Moments of a positive wave function for a sextic potential in four dimensions

(a) A particle in four dimensions has H = −∇² + V with V = r⁶ − r⁴ − 4r² (ħ²/2m = 1). E₀ is its lowest energy. Enclose E₀ by the method of Handy and Bessis, with no trial state.
(b) As in (a), with V = r⁶ − r⁴ − 10r².

Bounds are rounded outwards (lower ones down, upper ones up). Gaps and percentages come from the rounded numbers as printed.

(a) The ground state has no node, so work among radial states. Here ∇²ψ = ψ″ + 3ψ′/r, with weight r³.

The lowest eigenfunction ψ is positive, so μₙ = (r²ⁿ e^(r²/4 − r⁴/4), ψ) are moments of a positive measure; set μ₀ = 1. Moving H onto the test function gives Eμₙ = (H(r²ⁿ e^(r²/4 − r⁴/4)), ψ), which fixes each next moment.

Eμ₀ = 7μ₁/4 − 2μ₀ gives μ₁ = (4E + 8)/7. Now μ₁ ≥ 0, that is E ≥ −2.

Eμ₁ = −8μ₀ − 4μ₁ + 23μ₂/4 gives μ₂ = (16E² + 96E + 352)/161. By Cauchy–Schwarz, μ₀μ₂ − μ₁² ≥ 0, that is −8E² − 25E + 31 ≥ 0. Its real zeros are near −4.08 and 0.9507. It is negative for E ≥ 0.96, so E₀ < 0.96.

Eμ₂ = −24μ₁ − 6μ₂ + 39μ₃/4 gives μ₃ = (64E³ + 768E² + 12544E + 26112)/6279. By Cauchy–Schwarz, μ₁μ₃ − μ₂² ≥ 0, that is −8E⁴ − 73E³ + 970E² + 4052E − 54 ≥ 0. Its real zeros are near −15.0, −3.60, 0.0133 and 9.43. It is negative on [−2, 0.01], so E₀ > 0.01.

So 0.01 ≤ E₀ ≤ 0.96, a gap of 18% of the zero-point energy (5.34). Numerically (uncertified) E₀ ≈ 0.463. On the same scale the lower bounds −2.00 and 0.01 miss it by 46% and 8.5%, and the upper by 9.3%.

(b) Eμ₀ = −2μ₀ − 17μ₁/4 gives μ₁ = (−4E − 8)/17. Now μ₁ ≥ 0, that is E ≤ −2.

Eμ₁ = −8μ₀ − 4μ₁ − μ₂/4 gives μ₂ = (16E² + 96E − 416)/17. By Cauchy–Schwarz, μ₀μ₂ − μ₁² ≥ 0, that is 8E² + 49E − 223 ≥ 0. Its real zeros are near −9.16610 and 3.04. It is negative on [−9.166, −2], so E₀ < −9.166.

Eμ₂ = −24μ₁ − 6μ₂ + 15μ₃/4 gives μ₃ = (64E³ + 768E² + 256E − 10752)/255. By Cauchy–Schwarz, μ₁μ₃ − μ₂² ≥ 0, that is −8E⁴ − 97E³ + 106E² + 2420E − 4902 ≥ 0. Its real zeros are near −9.23388, −8.51, 2.53 and 3.08. It is negative for E ≤ −9.234, so E₀ > −9.234.

Eμ₃ = −48μ₂ − 8μ₃ + 31μ₄/4 gives μ₄ = (256E⁴ + 5120E³ + 71680E² + 241664E − 1542144)/7905. By Cauchy–Schwarz, μ₂μ₄ − μ₃² ≥ 0, that is −8E⁶ − 177E⁵ + 449E⁴ + 19500E³ + 4948E² − 434328E + 737208 ≥ 0. Its real zeros are near −18.8, −9.20721, −8.43, 2.32, 3.07 and 8.89. It is negative on [−9.207, −9.166], so E₀ < −9.207.

So −9.2340 ≤ E₀ ≤ −9.2070, a gap of 0.39% of the zero-point energy (6.98). Numerically (uncertified) E₀ ≈ −9.21753. On the same scale the lower bound misses it by 0.24%, and the upper bounds −2.0000, −9.1660 and −9.2070 by 103%, 0.74% and 0.15%.